A rotating quantum dot: 5 spin-polarized electrons with angular momentum 13 at coupling 1/2

In the 2D continuum and in oscillator units, 5 spin-polarized electrons have H = Σ (pᵢ² + rᵢ²)/2 + Σ 1/(2rᵢⱼ), with ten pairs. Bound the lowest energy E with total angular momentum 13.

Final and intermediate bounds are rounded outwards (lower ones down, upper ones up), with their coefficients rounded in the safe direction. Gaps come from the printed bounds.

1. No repulsion. Angular momentum 13 takes at least 13 quanta, so E ≥ 13 + 5 = 18.

2. A tangent. 1/r is convex in r², so 1/r ≥ 3/(2d) − r²/(2d³) for any d > 0, which leaves a solvable oscillator. The sum of rᵢⱼ² is the particle number times the sum of squared distances from the centre of mass, so only the relative modes soften, to a frequency Ω. Here Ω² = 1 − 2.5/d³ and the constant is 7.5/d. The 13 quanta cost 1 each in the centre of mass and Ω < 1 otherwise, so with zero-point motion the oscillators give at least 1 + 17Ω. At and near the optimized d:
d = 2.7: Ω = √(1 − 2.5/2.7³) ≥ 0.9343 and E ≥ 1 + 17·0.9343 + 7.5/2.7 ≥ 19.6608
d = 3: Ω = √(1 − 2.5/3³) ≥ 0.9525 and E ≥ 1 + 17·0.9525 + 7.5/3 = 19.6925
d = 3.7: Ω = √(1 − 2.5/3.7³) ≥ 0.9750 and E ≥ 1 + 17·0.9750 + 7.5/3.7 ≥ 19.6020

3. The hyperradius. With ρ² = Σ rᵢⱼ²/5, convexity bounds the repulsion by g/ρ, where g = (1/2)·10^(3/2)/√5 ≥ 7.0710. States with exactly 13 quanta have densities ρʲexp(−ρ²) with j ≤ 33, so ⟨ρ⟩ ≤ Γ(35/2)/Γ(17) ≤ 4.0930, and the others lie at least 2 higher. By Bazley's projection, E ≥ 18 + min(7.0710/4.0930, 2) ≥ 19.7275.

4. A determinant. Fill the unit oscillator's orbitals, labelled by right and left circular quanta: (0,0) (1,0) (3,0) (4,0) (5,0) for all spins parallel. The pair distribution follows from the form factors ⟨a|e^(ik·r)|b⟩, quoted without e^(−x/2), where x = k²/2. Each mode contributes the Laguerre polynomial Lₙ(y) on the diagonal, and the squared modulus (m!/n!)y^(n−m)[Lₘ^(n−m)(y)]² between m < n quanta, with y = x/2. The squared form factors between different orbitals are x/2 for (0,0)(1,0); x³/48 for (0,0)(3,0); x⁴/384 for (0,0)(4,0); x⁵/3840 for (0,0)(5,0); 3x²/8 − x³/8 + x⁴/96 for (1,0)(3,0); x³/12 − x⁴/48 + x⁵/768 for (1,0)(4,0); 5x⁴/384 − x⁵/384 + x⁶/7680 for (1,0)(5,0); 2x − 3x² + 13x³/8 − 19x⁴/48 + 3x⁵/64 − x⁶/384 + x⁷/18432 for (3,0)(4,0); 5x²/4 − 5x³/4 + 15x⁴/32 − x⁵/12 + 23x⁶/3072 − x⁷/3072 + x⁸/184320 for (3,0)(5,0); 5x/2 − 5x² + 15x³/4 − 65x⁴/48 + 101x⁵/384 − 11x⁶/384 + x⁷/576 − x⁸/18432 + x⁹/1474560 for (4,0)(5,0).
The diagonal form factors sum to 5 − 13x/2 + 19x²/8 − 5x³/16 + x⁴/64 − x⁵/3840, whose square is 25 − 65x + 66x² − 34x³ + 631x⁴/64 − 649x⁵/384 + 673x⁶/3840 − 169x⁷/15360 + 5x⁸/12288 − x⁹/122880 + x¹⁰/14745600.
Exchange removes the sum of all squared moduli, 5 − 3x + 19x²/4 − 67x³/24 + 227x⁴/192 − 55x⁵/192 + 317x⁶/7680 − 11x⁷/3072 + 23x⁸/122880 − x⁹/184320 + x¹⁰/14745600.
Halving the rest, Σ⟨e^(ik·rᵢⱼ)⟩ = (10 − 31x + 245x²/8 − 749x³/48 + 833x⁴/192 − 539x⁵/768 + 343x⁶/5120 − 19x⁷/5120 + 9x⁸/81920 − x⁹/737280)e^(−x). By Fourier transformation, xʲe^(−x) adds to ⟨rˢ⟩ the Gaussian's value times (−s/2)(1 − s/2)…(j − 1 − s/2).
In Σ⟨1/rᵢⱼ⟩ the powers of x count as 1, 1/2, 3/4, 15/8, … times √(π/2), which gives (10 − 31/2 + 735/32 − 3745/128 + 29155/1024 − 169785/8192 + 713097/65536 − 513513/131072 + 3648645/4194304 − 765765/8388608)·√(π/2) ≤ 4.6357.
Its centre of mass isn't in the ground state, so the determinant is kept whole, with the oscillator energy 18, half of it kinetic.

5. The upper bound. Stretching that state by t gives ⟨H⟩ ≤ 9/t² + 9t² + 2.3179/t. At t = 1.03, E ≤ 20.2819.

Result: 19.7275 ≤ E ≤ 20.2819. Relative to the trial energy's rise above step 1, 2.2819, the gaps are 25.8% (tangent) and 24.3% (hyperradius).

The single tangent and the same determinant at other couplings, with gaps relative to the upper bound's rise above 18:
Coupling 0.1: 18.34208 ≤ 1 + 17·√(1 − 0.5/2.9³) + 1.5/2.9 ≤ E ≤ 9(1.006² + 1/1.006²) + 0.46357/1.006 ≤ 18.46210, a gap of 26.0%
Coupling 0.3: 19.0213 ≤ 1 + 17·√(1 − 1.5/2.96³) + 4.5/2.96 ≤ E ≤ 9(1.02² + 1/1.02²) + 1.39071/1.02 ≤ 19.3776, a gap of 25.9%
Coupling 0.75: 20.5253 ≤ 1 + 17·√(1 − 3.75/3³) + 11.25/3 ≤ E ≤ 9(1.05² + 1/1.05²) + 3.476775/1.05 ≤ 21.3970, a gap of 25.7%
Coupling 1.25: 22.160 ≤ 1 + 17·√(1 − 6.25/3.1³) + 18.75/3.1 ≤ E ≤ 9(1.08² + 1/1.08²) + 5.794625/1.08 ≤ 23.580, a gap of 25.4%
Coupling 2.5: 26.094 ≤ 1 + 17·√(1 − 12.5/3.26³) + 37.5/3.26 ≤ E ≤ 9(1.15² + 1/1.15²) + 11.58925/1.15 ≤ 28.786, a gap of 25.0%